Choosing moments to bound the energy of a nine-site piece of the triangular lattice in the extended Hubbard model

The sites, with one orbital each, lie on a triangular grid:

           1
 2   3   4
   5       6
     7   8   9

The 11 nearest-neighbour bonds are 2–3–4, 7–8–9, 1–4, 2–5, 3–5, 4–6, 5–7, 6–8 and 6–9. The Hamiltonian is H = −t Σ hᵢⱼ + U Σ nᵢ↑nᵢ↓ + V Σ (nᵢ − 1)(nⱼ − 1), where hᵢⱼ = Σσ (c†ᵢσ cⱼσ + h.c.) hops along a bond. Here t = 1, U = 6 and V = 3 on the bonds, so energies are in units of t.

E₀ is the lowest energy of this finite lattice model with eight electrons. Which of 10 families of constraints raise a lower bound on it most cheaply?

Bounds are rounded outwards (lower ones down, upper ones up), and in the table of candidates, shares between 1.5% and 2% are rounded down. Unless stated otherwise, gaps and percentages come from the printed numbers.

The one-electron levels are −2.604, −2, −1.307, −0.340, 0.498, 1 (twice), 1.647 and 2.106, so eight free electrons close a shell below a gap of 0.838, at a total of −12.50. With the interaction, the best determinant found, which breaks spin symmetry with |n↑ − n↓| up to 0.77, gives E₀ ≤ −7.793, and a Lanczos vector of spin 0 over 15,876 determinants gives E₀ ≤ −8.910. Their difference, 1.117, serves as the correlation energy.

A ground state makes the matrix ⟨A†B⟩ positive semidefinite for A, B in any list of operators, and has ⟨A†(Σnᵢ − 8)⟩ = 0, so the least ⟨H⟩ under these conditions is a lower bound. The first list has 1, cᵢσ, nᵢ, nᵢ↑nᵢ↓, cᵢ↑cᵢ↓, the spins Sᵢ and their adjoints. Averaging over spin rotations and the symmetry (2↔9, 3↔6, 5↔8) leaves 156 unknown moments, and the bound is −15.100. No state has the optimal moments found. They make site 4 empty, single and double with probabilities p₀ = 0.453, p₁ = 0.000 and p₂ = 0.547, for which Cauchy–Schwarz limits √(⟨h₁₄⟩² + ⟨h₃₄⟩² + ⟨h₄₆⟩²) to √(8p₁)(√p₀ + √p₂) = 0.00, yet they have √(1.535² + 0.860² + 0.860²) = 1.96.

At site 3 the equations of motion are
  [c₃↑, H] = −c₂↑ − c₄↑ − c₅↑ + 6n₃↓c₃↑ + φc₃↑,
  [n₃↓c₃↑, H] = 6n₃↓c₃↑ + φn₃↓c₃↑ − (n₃↓c₂↑ − S⁻₃c₂↓ + c†₂↓c₃↑c₃↓) − (n₃↓c₄↑ − S⁻₃c₄↓ + c†₄↓c₃↑c₃↓) − (n₃↓c₅↑ − S⁻₃c₅↓ + c†₅↓c₃↑c₃↓),
where φ = 3(n₂ − 1) + 3(n₄ − 1) + 3(n₅ − 1) is the potential of the other sites.
They suggest some of these 10 candidates, each taken together with adjoints, spin-rotated images and i ↔ j:
- Hubbard operators: nᵢ↓cᵢ↑ on the 9 sites
- bond hops: c†ᵢσ cⱼσ′ on the 11 bonds
- spin-dressed electrons: Sᶻᵢcⱼ↑ + S⁻ᵢcⱼ↓ on the 11 bonds
- pair-dressed holes: c†ⱼ↓cᵢ↑cᵢ↓ on the 11 bonds
- exchange operators: Sᵢ·Sⱼ on the 11 bonds
- spin twists: Sᵢ×Sⱼ on the 11 bonds
- distant charge dressings: nᵢcₖ↑ on the 12 pairs i, k two bonds apart
- distant pairs: cᵢσ cₖσ′ on the 12 pairs i, k two bonds apart
- two-site density matrices: ρ ⪰ 0 on the 11 bonds
- three-site density matrices: ρ ⪰ 0 on the 14 connected triples

Each round tries every candidate left. The table gives the share of the remaining gap that it closes, and in brackets the moments that it adds. Of those that close at least 2% and a third of the round's largest share, the best per added moment is kept. A row ends when its family is kept. Nothing tried in round 5 reaches 2%, so we stop there. Figures for sets whose bounds aren't printed use unrounded values.

candidate | round 1 | round 2 | round 3 | round 4 | round 5
Hubbard operators | 23% (60) | <0.1% (48) | 0% (23) | 0% (23) | 0% (23)
bond hops | 78% (233)
spin-dressed electrons | 1% (203) | 0.3% (166) | 1% (125) | 1% (125) | 0.4% (125)
pair-dressed holes | 8% (189) | 1.8% (154) | 0% (125) | 0% (125) | 0% (125)
exchange operators | 0% (105) | 1.7% (166) | 8% (105) | 6% (105)
spin twists | 0% (30) | 0.1% (91) | 7% (57)
distant charge dressings | 25% (228) | 1% (198) | <0.1% (179) | <0.1% (179) | 0% (179)
distant pairs | <0.1% (129) | <0.1% (100) | <0.1% (88) | 0% (88) | 0% (88)
two-site density matrices | 22% (18) | 6% (6) | 0% (0) | 0% (0) | 0% (0)
three-site density matrices | 62% (529) | 26% (448)

round | added | moments | largest block | seconds for the kept set | E₀ ≥ | gap/correlation energy
1 | bond hops | 389 | 24 | 0.2 | −10.298 | 124%
2 | three-site density matrices | 837 | 24 | 0.6 | −9.937 | 92%
3 | spin twists | 894 | 24 | 0.7 | −9.865 | 85%
4 | exchange operators | 999 | 30 | 0.7 | −9.806 | 80%

The exchange operators work together with the three-site density matrices: they raise the bound by 0.024 in round 2, but by 0.082 in round 3. Once the bond hops are in, the gain from three-site density matrices falls from 3.847 to 0.361. Leaving one family out of the final set multiplies its gap by 2.6 (bond hops), 1.51 (three-site density matrices), 1.05 (spin twists) and 1.07 (exchange operators).

Here are some uncertified moments of the optima found, beside the symmetry-averaged trial state's. Some spin correlations are left out.

moment | round 1 | round 2 | round 4 | trial state
⟨n₁⟩ | 0.739 | 0.756 | 0.734 | 0.727
⟨n₂⟩ | 0.876 | 0.858 | 0.871 | 0.916
⟨n₃⟩ | 0.783 | 0.799 | 0.793 | 0.736
⟨n₄⟩ | 1.129 | 1.096 | 1.104 | 1.167
⟨n₅⟩ | 0.972 | 0.972 | 0.965 | 0.926
⟨n₁↑n₁↓⟩ | 0.027 | 0.026 | 0.026 | 0.039
⟨n₂↑n₂↓⟩ | 0.068 | 0.072 | 0.078 | 0.108
⟨n₃↑n₃↓⟩ | 0.119 | 0.120 | 0.122 | 0.096
⟨n₄↑n₄↓⟩ | 0.327 | 0.289 | 0.296 | 0.305
⟨n₅↑n₅↓⟩ | 0.175 | 0.183 | 0.191 | 0.189
⟨h₁₄⟩ | 1.259 | 1.190 | 1.202 | 1.367
⟨h₂₃⟩ | 1.130 | 1.156 | 1.147 | 1.242
⟨h₂₅⟩ | 0.959 | 0.912 | 0.900 | 0.833
⟨h₃₄⟩ | 0.861 | 0.942 | 0.932 | 0.705
⟨h₃₅⟩ | 0.779 | 0.786 | 0.803 | 0.829
⟨S₁·S₄⟩ | – | −0.280 | −0.264 | −0.327
⟨S₂·S₃⟩ | – | −0.247 | −0.238 | −0.264
⟨S₂·S₅⟩ | – | −0.161 | −0.141 | −0.088
⟨S₃·S₄⟩ | – | −0.146 | −0.125 | −0.083

The mean occupations per one-electron orbital, each rounded on its own, are:

level | round 1 | round 2 | round 4 | trial state
−2.604 | 1.715 | 1.900 | 1.886 | 1.931
−2.000 | 1.962 | 1.923 | 1.924 | 1.883
−1.307 | 1.824 | 1.868 | 1.867 | 1.847
−0.340 | 1.925 | 1.609 | 1.641 | 1.627
0.498 | 0.219 | 0.192 | 0.209 | 0.219
1.000 | 0.108 | 0.178 | 0.162 | 0.139
1.647 | 0.121 | 0.125 | 0.118 | 0.124
2.106 | 0.017 | 0.027 | 0.030 | 0.092

With the multipliers checked in interval arithmetic, the families kept give −9.806 ≤ E₀ ≤ −8.910. For other values of V, here is the bracket with the first list and Hubbard operators, and the share of it that one more family closes.

V | 0 | 0.75 | 1.5 | 6
E₀ ≤ | −6.175 | −6.586 | −7.114 | −25.709
E₀ ≥ | −7.377 | −8.460 | −9.773 | −29.022
bond hops | 18% | 44% | 56% | 83%
spin-dressed electrons | 58% | 33% | 19% | 9%
pair-dressed holes | 5% | 4% | 3% | 8%
exchange operators | 0% | 0% | 0% | 0%
spin twists | 0% | 0% | 0% | 0%
distant charge dressings | 7% | 27% | 37% | 70%
distant pairs | 0% | 0% | 0% | 0%
two-site density matrices | 14% | 28% | 23% | 15%
three-site density matrices | 46% | 58% | 60% | 82%